Certifying the spin gap of the dianion of cyclooctatetraene in the Hubbard model

The neutral parent is C₈H₈, with the SMILES C1=CC=CC=CC=C1. Its eight carbons, numbered in that order, have one π orbital each, and the eight bonds are 1–2–…–8 and 1–8. The Hamiltonian is H = −t Σ hᵢⱼ + U Σ nᵢ↑nᵢ↓, where hᵢⱼ = Σσ (c†ᵢσ cⱼσ + h.c.) hops along a bond. Here t = 1 and U = 2, so energies are in units of t.

For 10 π electrons in this finite lattice model, E(S) is the lowest energy with total spin S. Which spin lies lowest, and by how much?

Bounds are rounded outwards (lower ones down, upper ones up). Gaps and percentages come from the rounded numbers.

The Hückel levels are ±2, ±1.414 (twice) and 0 (twice), so 10 free electrons close a shell below a gap of 1.414.

S | multiplets | free electrons | E(S) ≤ (numerical eigenvector)
0 | 1,176 | −9.66 | −3.826
1 | 1,512 | −8.24 | −2.651
2 | 420 | −6.83 | −1.796
3 | 28 | −3.41 | 0.586

The trial states suggest Δ = E(1) − E(0) ≈ 1.175, but a positive lower bound on Δ needs a lower bound on E(1) above −3.826. We minimize ⟨H⟩ over moments for which ⟨A†B⟩ is a positive semidefinite matrix, and verify the dual solution in interval arithmetic. The sector enters as ⟨A†Z⟩ = 0 for Z = Σnᵢ − 10 and the total Sᶻ − S and S⁺, which annihilate a multiplet's top state. Moments are averaged over the 16 permutations of the atoms that preserve H. Rung 0 draws A and B from 1, cᵢσ, nᵢ, nᵢ↑nᵢ↓, cᵢ↑cᵢ↓ and the spins Sᵢ, and each later rung adds a family, all together with adjoints, spin-rotated images and i ↔ j.

rung | added | moments | seconds | E(0) ≥ | E(1) ≥ | Δ ≥ | Δ ≤
0 | – | 26 and 43 | 0.1 | −5.657 | −4.243 | −0.417 | 3.006
1 | nᵢ↓cᵢ↑ on the 8 atoms | 34 and 59 | 0.1 | −4.111 | −3.428 | 0.398 | 1.460
2 | Sᶻᵢcⱼ↑ + S⁻ᵢcⱼ↓ on the 8 bonds | 57 and 106 | 0.3 | −3.931 | −3.071 | 0.755 | 1.280
3 | Sᶻᵢcₖ↑ + S⁻ᵢcₖ↓ on the 8 pairs i, k two bonds apart | 91 and 181 | 0.8 | −3.895 | −3.033 | 0.793 | 1.244
4 | c†ⱼ↓cᵢ↑cᵢ↓ on the 8 bonds | 133 and 267 | 1.1 | −3.893 | −3.020 | 0.806 | 1.242
5 | nᵢcⱼ↑ on the 8 bonds | 185 and 371 | 2.2 | −3.860 | −2.964 | 0.862 | 1.209
6 | c†ᵢσ cⱼσ′ and cᵢσ cⱼσ′ on the 8 bonds | 210 and 430 | 2.6 | −3.860 | −2.958 | 0.868 | 1.209
7 | the spin-½ parts of c†cc, one factor per atom, on the 8 connected triples | 399 and 830 | 19 | −3.839 | −2.878 | 0.948 | 1.188

Rung 1 is the first to prove Δ > 0, and the last bracket is 20% as wide as the expected gap. For the other spins, rung 0 without the condition on S⁺ gives E(S) ≥ −2.829 for all S ≥ 2. So the ground state is a singlet, and these bounds put every other spin at least 0.948 higher. Here the sectors are small enough for verified Cholesky factorizations of H − E. With the numerical eigenvectors they give −3.8264 ≤ E(0) ≤ −3.8263 and −2.6511 ≤ E(1) ≤ −2.6510, so 1.1752 ≤ Δ ≤ 1.1754. The differences of each rung's two lower bounds, 0.683, 0.860, 0.862, 0.873, 0.896, 0.902 and 0.961 from rung 1 on, are only estimates. At rung 7, a rotation-invariant mixture with only ⟨S²⟩ ≥ 2 has 399 moments and gives E(1) ≥ −3.593, a loss of 0.715. Keeping Sᶻ = 1 but dropping the condition on S⁺ gives −2.881, a loss of 0.003.

Some uncertified moments at rung 7, beside the symmetry-averaged trial states', are:

moment | S = 0, optimum | S = 0, trial | S = 1, optimum | S = 1, trial
⟨Sᶻ₁⟩ | 0.000 | 0.000 | 0.125 | 0.125
⟨h₁₂⟩ | 1.157 | 1.160 | 0.990 | 0.983
electrons per orbital at −1.414 | 1.977 | 1.974 | 1.972 | 1.969
electrons per orbital at 0.000 | 1.953 | 1.960 | 1.492 | 1.474
electrons per orbital at 1.414 | 0.064 | 0.057 | 0.521 | 0.537
electrons per orbital at 2.000 | 0.043 | 0.045 | 0.061 | 0.067

For other values of U the first rungs give these lower bounds on Δ.

U | E(0) ≤ | E(1) ≤ | difference | rung 1 | rung 2 | rung 3 | rung 4 | rung 5 | rung 6 | rung 7
1 | −6.641 | −5.347 | 1.294 | 0.866 | 1.053 | 1.077 | 1.084 | 1.114 | 1.117 | 1.167
4 | 1.328 | 2.278 | 0.950 | −0.295 | 0.316 | 0.368 | 0.389 | 0.486 | 0.496 | 0.604
8 | 10.508 | 11.144 | 0.636 | −1.010 | −0.145 | −0.074 | −0.041 | 0.120 | 0.139 | 0.238
16 | 27.342 | 27.711 | 0.369 | −1.496 | −0.484 | −0.369 | −0.332 | −0.096 | −0.081 | −0.005